Weighted Anderson clusters for the spin-½ Heisenberg double comb

Each cell n ∈ ℤ has spins aₙ, bₙ and cₙ of length ½ (ħ = 1), and

H = Σₙ [bₙ·bₙ₊₁ + 0.25 (aₙ·bₙ + bₙ·cₙ)].

Bound the ground-state energy per cell, e, by sharing each coupling among its copies in a finite cluster, equally and then optimally.

Gaps and percentage ranges come from the printed, rounded bounds, and the ranges are rounded outwards (lower ends down, upper ends up).

If the translates of K add up to H, then e is at least K's lowest level. All bounds are verified and rounded outwards. On the consecutive sites b₁, c₁, a₂, b₂ (written b₁…b₂), equal shares give

K = b₁·b₂ + (1/4) (a₂·b₂ + b₁·c₁).

For total spin 0, with b₁ + c₁ of length 0 or 1, the matrix is [[−3/8, √3/4], [√3/4, −3/8]]. The sectors of K begin at −(3 + 2√3)/8 ≈ −0.80801 for total spin 0 (2 multiplets), −0.765 for 1 (3) and 0.375 for 2 (1). So e ≥ −0.809.

On b₁…b₃, equal shares give

K = (1/2) (b₁·b₂ + b₂·b₃) + (1/8) (a₂·b₂ + a₃·b₃ + b₁·c₁ + b₂·c₂).

The sectors of K begin at −0.6301 for total spin ½ (14 multiplets), −0.598 for 3/2 (14), −0.489 for 5/2 (6) and 0.375 for 7/2 (1). So e ≥ −0.631.

The lowest multiplet has ⟨a₂·b₂⟩ = −0.21 and ⟨a₃·b₃⟩ = −0.45; ⟨b₁·c₁⟩ = −0.45 and ⟨b₂·c₂⟩ = −0.21. To first order, moving part of a positive coupling to a copy with a higher mean raises the level. Optimizing and rounding gives

K = 0.5 b₁·b₂ + 0.5 b₂·b₃ + 0.25 a₂·b₂ + 0.25 b₂·c₂.

The sectors of K begin at −(3 + √41)/16 ≈ −0.588 for total spin ½, −(3 + √41)/16 ≈ −0.588 for 3/2, −(3 + √41)/16 ≈ −0.588 for 5/2 and 0.375 for 7/2. So e ≥ −0.588. These shares leave c₁ and a₃ out altogether.

Matrix-product states of bond dimension χ give e ≤ −0.533 (χ = 2), −0.538 (χ = 4), −0.540 (χ = 8) and −0.541 (χ = 32 to 48). For 13 of the 28 clusters tried, picked by their results, the table has the lower bound with equal shares, that level's total spin, and the bound with optimized shares. A gap is the distance to −0.541 as a fraction of |e| ≈ 0.541.

cluster | spins | states | equal shares | total spin | gap | optimized | gap | time
b₁…b₂ | 4 | 16 | −0.809 | 0 | 50% | −0.809 | 50% | 0.01 s
a₁…b₂ | 5 | 32 | −0.789 | ½ | 46% | −0.785 | 45% | 0.01 s
a₁…c₂ | 6 | 64 | −0.785 | 0 | 45% | −0.785 | 45% | 0.01 s
b₁…b₃ | 7 | 128 | −0.631 | ½ | 17% | −0.588 | 8.7% | 0.02 s
a₁…b₃ | 8 | 256 | −0.626 | 0 | 16% | −0.588 | 8.7% | 0.08 s
a₁…c₃ | 9 | 512 | −0.618 | ½ | 14% | −0.588 | 8.7% | 0.1 s
b₁…b₄ | 10 | 1024 | −0.611 | 0 | 13% | −0.580 | 7.2% | 0.3 s
a₁…b₄ | 11 | 2048 | −0.606 | ½ | 12% | −0.578 | 6.8% | 0.6 s
b₁…c₄ | 11 | 2048 | −0.606 | ½ | 12% | −0.578 | 6.8% | 0.6 s
c₁…a₅ | 11 | 2048 | −0.618 | degenerate | 14% | −0.588 | 8.7% | 0.6 s
a₁…c₄ | 12 | 4096 | −0.604 | 0 | 12% | −0.578 | 6.8% | 2 s
b₁…b₅ | 13 | 8192 | −0.589 | ½ | 8.9% | −0.563 | 4.1% | 3 s
b₁…c₅ | 14 | 16384 | −0.587 | 0 | 8.5% | −0.563 | 4.1% | 16 s

So −0.563 ≤ e ≤ −0.541. The lower bound comes from the row b₁…b₅, whose shares are listed below. Optimized, b₁…b₄ already beats the −0.587 of 14 spins with equal shares. On b₁…c₄ optimizing gains 0.028. With the rest kept equal, reweighting bₙ·bₙ₊₁ alone recovers 51% of the unrounded gain; aₙ·bₙ and bₙ·cₙ alone, 17% (separate gains need not add up).

On b₁…b₅, the rounded shares below, listed from left to right, prove e ≥ −0.563. At the optimum, some state of the lowest level gives all copies of a term one mean. The means are uncertified.

term | copies' means at equal shares | new shares | common mean at the optimum | trial state
bₙ·bₙ₊₁ | −0.52, −0.36, −0.36, −0.52 | 0.16, 0.34, 0.34, 0.16 | −0.425 | −0.402
aₙ·bₙ | −0.23, −0.32, −0.23, −0.38 | 0.09, 0.07, 0.09, 0 | −0.275 | −0.279
bₙ·cₙ | −0.38, −0.23, −0.32, −0.23 | 0, 0.09, 0.07, 0.09 | −0.275 | −0.279

The classical energy is −0.375, so fluctuations deepen it by 44.2 to 50.2%. Linear spin-wave theory gives −0.5304, above [−0.563, −0.541].

With coupling J on aₙ·bₙ and bₙ·cₙ, the cluster b₁…b₃ has these rounded best shares. The upper bounds use χ ≤ 16.

J | equal-share bound | shares of bₙ·bₙ₊₁ | aₙ·bₙ | bₙ·cₙ | e ≥ | e ≤
0.125 | −0.557 | 0.5, 0.5 | 0.125, 0 | 0, 0.125 | −0.533 | −0.479
0.375 | −0.721 | 0.5, 0.5 | 0.375, 0 | 0, 0.375 | −0.662 | −0.617
0.5 | −0.828 | 0.5, 0.5 | 0.5, 0 | 0, 0.5 | −0.75 | −0.707
0.75 | −1.076 | 0.5, 0.5 | 0.75, 0 | 0, 0.75 | −0.953 | −0.911